Stacking of close-packed layers, with V₂, V₃, V₅ and V₆

An infinite stack of close-packed layers has each layer in position A, B or C, unlike the one below. Let δₖ be 1 if layers i − k and i have the same position, and 0 otherwise. The energy is the sum over i of w = V₂δ₂ + V₃δ₃ + V₅δ₅ + V₆δ₆. Bound the least energy per layer, E₀, over all sequences, for (V₂, V₃, V₅, V₆) = (1, 3, −2, −1), (5, 3, 5, −3) and (2, 3, 1, 1).

Call a layer h if its two neighbours have the same position, and c otherwise. Then δ₂ = 1 after h, δ₃ = 1 after cc, δ₅ = 1 after ccch, cchh, chhc, hccc or hhcc and δ₆ = 1 after ccccc, cchcc, chcch, chchh, chhhc, hcchc, hchch, hchhh, hhchc, hhhch or hhhhh. A sequence is a walk v → v′ on 16 states, the last four symbols, and w(x) is the cost of appending x. For any function u, u(v′) − u(v) telescopes, so E₀ ≥ min [w + u(v′) − u(v)] over all steps. Any cycle's mean cost is an upper bound, and the best u reaches the minimum mean cycle.

For (1, 3, −2, −1), no step is cheaper than appending c to cchh, so E₀ ≥ −2. Let fₖ(v) = min [w + fₖ₋₁(v′)], with f₀ = 0, be the least cost of k steps from v.

v | w(c) | w(h) | f₁ | f₂ | f₃ | f₄ | f₅ | f₆
cccc | 2 | −1 | −1 | −2 | −4 | −3 | −4 | −4
ccch | 0 | −1 | −1 | −3 | −2 | −3 | −3 | −4
cchc | 2 | 1 | 1 | 1 | −1 | −1 | −1 | −1
cchh | −2 | 1 | −2 | −1 | −2 | −2 | −3 | −4
chcc | 1 | 0 | 0 | −1 | −3 | −3 | −3 | −3
chch | 0 | 0 | 0 | −2 | −1 | −2 | −2 | −3
chhc | 1 | 1 | 1 | 0 | 0 | −1 | −2 | −1
chhh | −1 | 1 | −1 | −1 | −2 | −2 | −2 | −4
hccc | 3 | −1 | −1 | −2 | −4 | −3 | −4 | −4
hcch | −1 | −1 | −1 | −3 | −2 | −3 | −3 | −4
hchc | 3 | 0 | 0 | 0 | −2 | −1 | −2 | −2
hchh | −2 | 0 | −2 | −1 | −2 | −2 | −3 | −4
hhcc | 1 | 1 | 1 | 0 | −2 | −3 | −2 | −3
hhch | −1 | 1 | −1 | −1 | −1 | −3 | −2 | −3
hhhc | 1 | 0 | 0 | −1 | −1 | −1 | −3 | −2
hhhh | 0 | 0 | 0 | 0 | −1 | −1 | −1 | −3

Cutting the walk into free pieces of k steps gives E₀ ≥ min fₖ/k = −2, −3/2, −4/3, −3/4, −4/5, −2/3. Karp's algorithm finds the cycle (ccchh) = 5H, which gives E₀ ≤ −2/5, leaving gaps of 67%, 46%, 39%, 15%, 17%, 11%. Gaps are relative to the full range of the energy per layer, from the minimum to the maximum mean cycle, 12/5. Take u = min [fₖ + (2/5)k] over k = 0 to 6. Then no excess Δ = w + u(v′) − u(v) + 2/5 is negative:

v | u | Δ(c) | Δ(h)
cccc | −14/5 | 12/5 | 0
ccch | −11/5 | 13/5 | 0
cchc | 0 | 3/5 | 1/5
cchh | −8/5 | 0 | 7/5
chcc | −9/5 | 2/5 | 0
chch | −6/5 | 4/5 | 0
chhc | 0 | 0 | 0
chhh | −8/5 | 0 | 12/5
hccc | −14/5 | 17/5 | 0
hcch | −11/5 | 8/5 | 0
hchc | −4/5 | 12/5 | 0
hchh | −8/5 | 0 | 2/5
hhcc | −7/5 | 0 | 3/5
hhch | −7/5 | 0 | 6/5
hhhc | −1 | 1 | 0
hhhh | −3/5 | 0 | 2/5

Δ vanishes along cchh → chhc → hhcc → hccc → ccch → cchh, which repeats (ccchh), the polytype 5H with layers ABCAB, so E₀ = (2V₂ + 2V₃ + 5V₅)/5 = −2/5. Other cycles, such as (chchh) = 10H, have no excess either. In all, 10 steps on 9 states lie on such cycles. The largest eigenvalue of their adjacency matrix is the root 1.1487 of x⁵ − 2, whose logarithm, 0.139, is the residual entropy per layer. Now vary V₅ alone. As E₀ is concave, certificates at the crossings and limits (not shown) prove the whole table.

a ground state | E₀ | range
(ccchh) = 5H | (8 + 5V₅)/5 | V₅ ≤ −2
(chchh) = 10H | V₅/5 | −2 ≤ V₅ ≤ −5/3
(chchhh) = 6H | −1/3 | V₅ ≥ −5/3

For (5, 3, 5, −3), no step is cheaper than appending c to chhh, so E₀ ≥ −3.

v | w(c) | w(h) | f₁ | f₂ | f₃ | f₄
cccc | 0 | 10 | 0 | 0 | 0 | 0
ccch | 0 | 10 | 0 | 0 | 2 | −1
cchc | 0 | 5 | 0 | 2 | −1 | −1
cchh | 5 | 5 | 5 | 2 | 4 | 1
chcc | 8 | 2 | 2 | −1 | −1 | 1
chch | 0 | 2 | 0 | 2 | 1 | 2
chhc | 8 | 5 | 5 | 2 | 4 | 4
chhh | −3 | 5 | −3 | −1 | −4 | −2
hccc | 3 | 10 | 3 | 3 | 3 | 3
hcch | −3 | 10 | −3 | −3 | −1 | −4
hchc | 3 | 2 | 2 | 2 | 2 | 2
hchh | 5 | 2 | 2 | −1 | 1 | −2
hhcc | 8 | 5 | 5 | 2 | 2 | 4
hhch | −3 | 5 | −3 | −1 | −1 | −1
hhhc | 8 | 2 | 2 | −1 | 1 | 1
hhhh | 0 | 2 | 0 | 2 | −1 | 1

So E₀ ≥ min fₖ/k = −3, −3/2, −4/3, −1. Karp's algorithm finds the cycle (cch) = 6H, which gives E₀ ≤ −1/3, leaving gaps of 31%, 14%, 12%, 7.8%. Gaps are relative to the full range, 128/15. Take u = min [fₖ + (1/3)k] over k = 0 to 4. Then no excess Δ = w + u(v′) − u(v) + 1/3 is negative:

v | u | Δ(c) | Δ(h)
cccc | 0 | 1/3 | 31/3
ccch | 0 | 1/3 | 31/3
cchc | 0 | 0 | 16/3
cchh | 0 | 16/3 | 7/3
chcc | −1/3 | 26/3 | 0
chch | 0 | 1/3 | 5/3
chhc | 0 | 25/3 | 8/3
chhh | −3 | 0 | 25/3
hccc | 0 | 10/3 | 31/3
hcch | −8/3 | 0 | 13
hchc | 0 | 3 | 7/3
hchh | −2/3 | 6 | 0
hhcc | 0 | 25/3 | 8/3
hhch | −8/3 | 0 | 22/3
hhhc | −1/3 | 26/3 | 0
hhhh | 0 | 0 | 7/3

Δ vanishes along hcch → cchc → chcc → hcch, which repeats (cch), the polytype 6H with layers ABCACB, so E₀ = (V₂ + V₃ + 3V₆)/3 = −1/3. No other cycle ties. A cheapest fault, …(cch) chcch (cch)…, pays 16/3 on cchc → chch, 1/3 on chch → hchc and 3 on hchc → chcc, or 26/3 in all. Now vary V₆ alone.

a ground state | E₀ | range
(cch) = 6H | (8 + 3V₆)/3 | V₆ ≤ −1/3
(ch) = 4H | (5 + V₆)/2 | −1/3 ≤ V₆ ≤ 1
(cchch) = 15R | (13 + 2V₆)/5 | 1 ≤ V₆ ≤ 27/7
(cccchch) = 7H | 29/7 | V₆ ≥ 27/7

For (2, 3, 1, 1), no step is cheaper than appending c to ccch, so E₀ ≥ 0.

v | w(c) | w(h) | f₁ | f₂ | f₃ | f₄
cccc | 4 | 3 | 3 | 3 | 5 | 5
ccch | 0 | 3 | 0 | 2 | 2 | 5
cchc | 4 | 2 | 2 | 2 | 5 | 5
cchh | 1 | 2 | 1 | 3 | 4 | 6
chcc | 4 | 3 | 3 | 4 | 6 | 6
chch | 0 | 3 | 0 | 3 | 3 | 6
chhc | 4 | 2 | 2 | 3 | 5 | 6
chhh | 1 | 2 | 1 | 2 | 5 | 6
hccc | 3 | 3 | 3 | 3 | 5 | 5
hcch | 1 | 3 | 1 | 3 | 3 | 6
hchc | 3 | 3 | 3 | 3 | 6 | 6
hchh | 1 | 3 | 1 | 3 | 4 | 6
hhcc | 4 | 2 | 2 | 3 | 5 | 5
hhch | 1 | 2 | 1 | 3 | 4 | 6
hhhc | 4 | 3 | 3 | 4 | 6 | 7
hhhh | 0 | 3 | 0 | 3 | 4 | 6

So E₀ ≥ min fₖ/k = 0, 1, 2/3, 5/4. Karp's algorithm finds the cycle (ch) = 4H, which gives E₀ ≤ 3/2, leaving gaps of 60%, 20%, 33%, 10%. Gaps are relative to the full range, 5/2. Take u = min [fₖ − (3/2)k] over k = 0 to 4. Then no excess Δ = w + u(v′) − u(v) − 3/2 is negative:

v | u | Δ(c) | Δ(h)
cccc | −1 | 5/2 | 0
ccch | −5/2 | 0 | 7/2
cchc | −1 | 7/2 | 0
cchh | −1/2 | 0 | 0
chcc | 0 | 3/2 | 0
chch | −3/2 | 0 | 5/2
chhc | 0 | 3/2 | 0
chhh | −1 | 1/2 | 0
hccc | −1 | 3/2 | 0
hcch | −3/2 | 0 | 5/2
hchc | 0 | 3/2 | 0
hchh | −1/2 | 0 | 1
hhcc | −1 | 5/2 | 0
hhch | −1/2 | 0 | 1/2
hhhc | 0 | 3/2 | 1
hhhh | −3/2 | 0 | 3/2

Δ vanishes along chch → hchc → chch, which repeats (ch), the polytype 4H with layers ABCB, so E₀ = (V₂ + V₆)/2 = 3/2. No other cycle ties. A cheapest fault, …(ch) cchch (ch)…, pays 3/2 on hchc → chcc. Now vary V₃ alone.

a ground state | E₀ | range
(c) = 3C | 1 + V₃ | V₃ ≤ −1/4
(cccchch) = 7H | (6 + 3V₃)/7 | −1/4 ≤ V₃ ≤ 3/2
(ch) = 4H | 3/2 | V₃ ≥ 3/2